Temple's bound for Be₂He₂H₄¹⁵⁺ as a piece of the face-centred cubic lattice

Nuclei 1–8, of charges 1, 2, 1, 4, 4, 1, 2, 1, are fixed at (0,1,0), (1,1,1), (1,2,0), (1,3,1), (2,0,1), (2,1,0), (2,2,1) and (3,2,2), in units of 0.8/√2. An electron in ℝ³, at distances r₁, …, r₈ from them, has H = −½Δ − 1/r₁ − 2/r₂ − 1/r₃ − 4/r₄ − 4/r₅ − 1/r₆ − 2/r₇ − 1/r₈ in atomic units. We enclose its ground energy E from a trial function's mean ⟨H⟩ and variance σ².

Bounds are rounded outwards (lower ones down, upper ones up), and gaps come from the printed numbers. Each basis's ⟨H⟩ and Eckart's numerator are rounded up, and ρ and Eckart's denominator down.

The point group is C₁, and no two sites are equivalent. The distances, which the sums use unrounded, are
site | to 1 | to 2 | to 3 | to 4 | to 5 | to 6 | to 7 | to 8 | others' charge/distance, summed | ⟨H⟩ in its 1s orbital
1 | 0 | 0.8 | 0.8 | 1.39 | 1.39 | 1.13 | 1.39 | 2.12 | 12.3 | −10.2
2 | 0.8 | 0 | 0.8 | 1.13 | 0.8 | 0.8 | 0.8 | 1.39 | 15.5 | −16.2
3 | 0.8 | 0.8 | 0 | 0.8 | 1.39 | 0.8 | 0.8 | 1.6 | 16.0 | −11.5
4 | 1.39 | 1.13 | 0.8 | 0 | 1.79 | 1.39 | 0.8 | 1.39 | 9.92 | −17.9
5 | 1.39 | 0.8 | 1.39 | 1.79 | 0 | 0.8 | 1.13 | 1.39 | 9.92 | −17.9
6 | 1.13 | 0.8 | 0.8 | 1.39 | 0.8 | 0 | 0.8 | 1.39 | 15.7 | −11.4
7 | 1.39 | 0.8 | 0.8 | 0.8 | 1.13 | 0.8 | 0 | 0.8 | 15.5 | −16.2
8 | 2.12 | 1.39 | 1.6 | 1.39 | 1.39 | 1.39 | 0.8 | 0 | 11.5 | −9.85

If ρ is at most the next level, then ⟨(H−E)(H−ρ)⟩ ≥ 0, so E ≥ ⟨H⟩ − σ²/(ρ − ⟨H⟩) once ⟨H⟩ < ρ. Birman–Schwinger with N Sturmian shells on each of the 8 sites and a bounded tail certifies these floors under the first three levels:
N | lowest | second | third | time
2 | −32.1 | −32.1 | −23.0 | 70 ms
4 | −21.7 | −21.5 | −17.7 | 0.1 s
6 | −19.8 | −19.2 | −16.5 | 0.8 s
7 | −19.57 | −18.80 | −16.19 | 2.3 s
So take ρ = −18.8.

Now give each site Gaussians with exponents 0.2×2.5ʲ, j = 0–31 for s, 1–10 for p, 1–6 for d and 2–4 for f; the interval integrals take 48 s. Temple uses the Ritz vector, and Lehmann's bound is Temple's maximized over the basis, which grows in j or in angular momentum, whichever gives the smaller σ². The split is the percentage of σ² within 0.04 of a site, from 0.04 to 0.4, and beyond 0.4 (uncertified).
basis | size | ⟨H⟩ | σ² ≤ | split | Temple | Lehmann | its gap/(−E)
s, j≤3 | 32 | −18.47 | 27.1 | 34/52/14 | none | none | –
sp, j≤3 | 104 | −18.68 | 25.0 | 38/53/9 | none | none | –
spd, j≤3 | 224 | −18.77 | 27.7 | 41/51/8 | none | none | –
spd, j≤6 | 440 | −19.22 | 28.7 | 87/13/<1 | −87.6 | −70.8 | 268%
spd, j≤10 | 568 | −19.25 | 6.34 | 99/1/<1 | −33.4 | −30.7 | 59%
spd, j≤15 | 608 | −19.25 | 0.681 | 99/<1/1 | −20.8 | −20.7 | 7.5%
spd, j≤20 | 648 | −19.254 | 0.0771 | 88/6/6 | −19.43 | −19.42 | 0.86%
spd, j≤25 | 688 | −19.2542 | 0.0163 | 45/26/29 | −19.291 | −19.287 | 0.17%
spdf, j≤25 | 856 | −19.2543 | 0.00767 | 91/5/4 | −19.272 | −19.271 | 0.087%
spdf, j≤31 | 904 | −19.25439 | 0.00117 | 42/29/29 | −19.2570 | −19.2569 | 0.013%
In the last row Temple's bound is 0.00117/0.454 ≈ 0.0026 under ⟨H⟩, and beats the Sturmian floor −19.57.

Raising the top exponent from 1907 to 186265 divides σ² by 9.3 and lifts Temple's bound by 13, while the unrounded ⟨H⟩ moves by 0.0001. A missing cusp costs variance in proportion to (charge × ψ)² at the site. The best ψ has |ψ| = 0.11 at {1}, |ψ| = 1.1 at {2}, |ψ| = 0.46 at {3}, |ψ| = 2.2 at {4}, |ψ| = 2.2 at {5}, |ψ| = 0.44 at {6}, |ψ| = 1.0 at {7} and |ψ| = 0.076 at {8}, which, counting every site, predicts shares of <1%, 3%, <1%, 47%, 47%, <1%, 2% and <1%; within 0.04 of the sites, the row spd, j≤10 has <1%, 3%, <1%, 47%, 47%, <1%, 3% and <1%.

Leaving out some of the 904 functions moves the two unrounded bounds as follows:
left out | ⟨H⟩ rises by | Lehmann falls by
j>10 | 0.00013 | 11
exponents up to 0.5 | 2.2×10⁻⁷ | 1.9×10⁻⁵
p | 0.0061 | 0.75
d | 0.0022 | 0.18
f | 0.00014 | 0.016
those on {1} | 7.9×10⁻⁵ | 0.018
those on {2} | 0.018 | 3.1
those on {3} | 0.0010 | 0.27
those on {4} | 0.15 | 1.5
those on {5} | 0.15 | 1.5
those on {6} | 0.00099 | 0.25
those on {7} | 0.019 | 3.0
those on {8} | 4.3×10⁻⁵ | 0.0091

The second level's floor from N = 4, −21.5, is under E itself and can't serve as ρ. With ρ = −19.2 from N = 6, Temple's last gap would be 0.022 in place of 0.0026. Lehmann's method with two levels under ρ = −16.2 gives E ≥ −19.2548. Its floor for the second level, with the second Ritz value, puts that level in [−18.21569, −18.21490], which is [1.0387, 1.0399] above E. By Eckart's inequality, at most (⟨H⟩ − E)/(ρ − E) ≤ 0.00041/0.454 ≤ 0.00091 of the last Ritz vector's squared norm lies outside the true state. Altogether −19.2548 ≤ E ≤ −19.25439.